Free energy of the four-state Potts model with couplings of both signs on the deltoidal trihexagonal lattice with two types of bond

The infinite deltoidal trihexagonal lattice has sites A to F in each cell (x,y). With a bare letter meaning cell 0, the bonds of type 1 are the translates of A–B, A–C, A–F(0,−1), B–D(−1,0), B–E, C–D, C–E(1,−1), D–F and E–F; those of type 2 are the translates of B–E(0,−1), C–E and E–F(−1,0). Each site has one of the colours a, b, c, d, and δᵢⱼ is 1 for equal colours and 0 otherwise. The Boltzmann weight has a factor (1/10)^δᵢⱼ for each bond of type 1 and (3/2)^δᵢⱼ for each bond of type 2. Z sums these weights on a box of N sites with free boundaries. Bound p = lim (ln Z)/N, which is −βf per site.

Bounds are rounded outwards (lower ones down, upper ones up). Gaps and percentages come from the printed numbers.

Give the states a, b, c, d independent probabilities (1/44, 21/44, 1/44, 21/44) on A and D; (9/19, 1/38, 9/19, 1/38) on B, C and F; (1/28, 13/28, 1/28, 13/28) on E. By Gibbs–Bogoliubov, p is at least any state's entropy plus its mean log weight, here 0.9008 + 0.0758 ln(1/10) + 0.0291 ln(3/2), so p ≥ 0.7380.

Order the sites by y, then x, then letter, and write the weight as a product of one factor W per site, which depends on that site and on a few earlier ones, its shield. Summing over the last site turns its W into a number R(shield), and so on backwards, so each site multiplies Z by between min R and max R. Moving a positive factor from some sites in one W to their translates in another leaves p unchanged, and can make R more even. Each site is numbered 0, and its shield 1, 2, … is the first k of its list, but always includes those before the semicolon, with which it interacts.
A: F(0,−1); E(1,−1), D(−1,0), E(0,−1), F(−1,0), F(1,−1), E(2,−1)
B: A, D(−1,0), E(0,−1); F(−1,0), E(1,−1), E(−1,0), F(1,−1)
C: A, E(1,−1); B, F(−1,0), F(1,−1), E(2,−1), E(−1,0)
D: C; E(1,−1), B, F(1,−1), F(−1,0), E(2,−1), F(2,−1)
E: C, B, F(−1,0); D, E(−1,0), E(2,−1), E(1,−1)
F: E, D; E(2,−1), E(1,−1), F(1,−1), F(−1,0), F(2,−1)
Shield states are listed up to permuting the colours.

With nothing moved, only the sites that interact with site 0 matter.
A: W = (1/10)^δ₀₁, and R = 1/10 + 3 = 31/10 always.
B: W = (1/10)^(δ₀₁ + δ₀₂) · (3/2)^δ₀₃, so R(aaa) = 3/200 + 3 = 603/200, R(aab) = 1/100 + 3/2 + 2 = 351/100, R(aba) = R(abb) = 3/20 + 1/10 + 2 = 9/4, R(abc) = 2×1/10 + 3/2 + 1 = 27/10.
C: W = (1/10)^(δ₀₁ + δ₀₂), so R(aa) = 1/100 + 3 = 301/100, R(ab) = 2×1/10 + 2 = 11/5.
D: W = (1/10)^δ₀₁, and R = 1/10 + 3 = 31/10 always.
E: W = (1/10)^δ₀₂ · (3/2)^(δ₀₁ + δ₀₃), so R(aaa) = 9/40 + 3 = 129/40, R(aab) = R(abb) = 3/20 + 3/2 + 2 = 73/20, R(aba) = 9/4 + 1/10 + 2 = 87/20, R(abc) = 2×3/2 + 1/10 + 1 = 41/10.
F: W = (1/10)^(δ₀₁ + δ₀₂), so R(aa) = 1/100 + 3 = 301/100, R(ab) = 2×1/10 + 2 = 11/5.
Hence 31/10 × 9/4 × 11/5 × 31/10 × 129/40 × 11/5 ≤ e^(6p) ≤ 31/10 × 351/100 × 301/100 × 31/10 × 87/20 × 301/100, and 0.970 ≤ p ≤ 1.199.

At k = 2, move factors from 1,2 of A to 3,0 of E and 1,2 of C to 0,2 of A.
A: W = (1/10)^δ₀₁ · (8/7)^δ₁₂ · (4/3)^δ₀₂, so R(aa) = 16/105 + 3×8/7 = 376/105, R(ab) = 1/10 + 4/3 + 2 = 103/30.
B: W = (1/10)^(δ₀₁ + δ₀₂) · (3/2)^δ₀₃, so R(aaa) = 3/200 + 3 = 603/200, R(aab) = 1/100 + 3/2 + 2 = 351/100, R(aba) = R(abb) = 3/20 + 1/10 + 2 = 9/4, R(abc) = 2×1/10 + 3/2 + 1 = 27/10.
C: W = (1/10)^(δ₀₁ + δ₀₂) · (3/4)^δ₁₂, so R(aa) = 3/400 + 3×3/4 = 903/400, R(ab) = 2×1/10 + 2 = 11/5.
D: W = (1/10)^δ₀₁, and R = 1/10 + 3 = 31/10 always.
E: W = (1/10)^δ₀₂ · (3/2)^(δ₀₁ + δ₀₃) · (7/8)^δ₀₃, so R(aaa) = 63/320 + 3 = 1023/320, R(aab) = 3/20 + 21/16 + 2 = 277/80, R(aba) = 63/32 + 1/10 + 2 = 651/160, R(abb) = 3/2 + 21/160 + 2 = 581/160, R(abc) = 3/2 + 1/10 + 21/16 + 1 = 313/80.
F: W = (1/10)^(δ₀₁ + δ₀₂), so R(aa) = 1/100 + 3 = 301/100, R(ab) = 2×1/10 + 2 = 11/5.
Hence 103/30 × 9/4 × 11/5 × 31/10 × 1023/320 × 11/5 ≤ e^(6p) ≤ 376/105 × 351/100 × 903/400 × 31/10 × 651/160 × 301/100, and 0.985 ≤ p ≤ 1.164.

At k = 3, move factors from 1,2 of A to 3,0 of E; 1,2 of B to 0,3 of A; 1,2 of C to 0,2 of A and 1,2 of E to 0,3 of C.
A: W = (1/10)^δ₀₁ · (8/7)^δ₁₂ · (4/3)^δ₀₃ · (7/5)^δ₀₂, so R(aaa) = 16/75 + 3×8/7 = 1912/525, R(aab) = 4/25 + 32/21 + 2×8/7 = 2084/525, R(aba) = 2/15 + 7/5 + 2 = 53/15, R(abb) = 1/10 + 28/15 + 2 = 119/30, R(abc) = 1/10 + 7/5 + 4/3 + 1 = 23/6.
B: W = (1/10)^(δ₀₁ + δ₀₂) · (3/2)^δ₀₃ · (3/4)^δ₁₂, so R(aaa) = 9/800 + 3×3/4 = 1809/800, R(aab) = 3/400 + 9/8 + 2×3/4 = 1053/400, R(aba) = R(abb) = 3/20 + 1/10 + 2 = 9/4, R(abc) = 2×1/10 + 3/2 + 1 = 27/10.
C: W = (1/10)^(δ₀₁ + δ₀₂) · (5/7)^δ₁₂ · (7/8)^δ₀₃, so R(aaa) = 0.0063 + 3×0.7143 ≈ 2.149, R(aab) = 0.0071 + 0.6250 + 2×0.7143 ≈ 2.061, R(aba) = R(abb) = 0.088 + 0.100 + 2 = 2.188, R(abc) = 2×0.100 + 0.875 + 1 = 2.075.
D: W = (1/10)^δ₀₁, and R = 1/10 + 3 = 31/10 always.
E: W = (1/10)^δ₀₂ · (3/2)^(δ₀₁ + δ₀₃) · (7/8)^(δ₀₃ − δ₁₂), so R(aaa) = 9/40 + 3×8/7 = 1023/280, R(aab) = 6/35 + 3/2 + 2×8/7 = 277/70, R(aba) = 63/32 + 1/10 + 2 = 651/160, R(abb) = 3/2 + 21/160 + 2 = 581/160, R(abc) = 3/2 + 1/10 + 21/16 + 1 = 313/80.
F: W = (1/10)^(δ₀₁ + δ₀₂), so R(aaa) = R(aab) = 1/100 + 3 = 301/100, R(aba) = R(abb) = R(abc) = 2×1/10 + 2 = 11/5.
Hence, rounding outwards, 53/15 × 9/4 × 2.060 × 31/10 × 581/160 × 11/5 ≤ e^(6p) ≤ 2084/525 × 27/10 × 2.188 × 31/10 × 651/160 × 301/100, and 1.000 ≤ p ≤ 1.132.

Next, arbitrary moved factors are optimized for each side separately, the lower one by a local search. The upper bound is then the Markov entropy decomposition, which replaces the entropy per site by that of a site given its shield. Gaps are relative to Δ = p − 0.5735, the gain over uniformly random states, which is 0.482 at the midpoint of the best bounds.
k | shield states | p ≥ | p ≤ | gap/Δ | time
1 | 16 | 0.971 | 1.199 | 47% | 0.1 s
2 | 18 | 0.988 | 1.150 | 34% | 0.2 s
3 | 30 | 1.003 | 1.120 | 24% | 0.2 s
4 | 90 | 1.047 | 1.069 | 4.6% | 0.5 s
5 | 306 | 1.0528 | 1.0589 | 1.3% | 3 s
6 | 1,122 | 1.0551 | 1.0565 | 0.29% | 28 s
7 | 4,290 | 1.05544 | 1.05613 | 0.14% | 10 s

The Bethe approximation, 1.0628, lies 1.4% of Δ above the best upper bound. At k = 5, the upper bound is 1.199 with nothing moved, no better with one-site factors, 1.0665 with pairs, 1.0592 with triples and 1.0589 with four-site factors, as with all factors.

The local distribution that attains the k = 7 upper bound has, uncertified, ⟨δᵢⱼ⟩ = 0.034 on type 1 and ⟨δᵢⱼ⟩ = 0.292 on type 2, against 0.051 and 0.058 in the product state. With the weight (3/2)^(δᵢⱼ) changed to w^(δᵢⱼ), the bounds on p are these.
w | product state ≥ | k = 5 ≥ | k = 5 ≤
8/7 | 0.731 | 1.0175 | 1.0236
5/4 | 0.733 | 1.0284 | 1.0343
4/3 | 0.734 | 1.0367 | 1.0426
3/2 | 0.738 | 1.0528 | 1.0589
5/3 | 0.741 | 1.0685 | 1.0749
2 | 0.747 | 1.0983 | 1.1061
3 | 0.819 | 1.176 | 1.192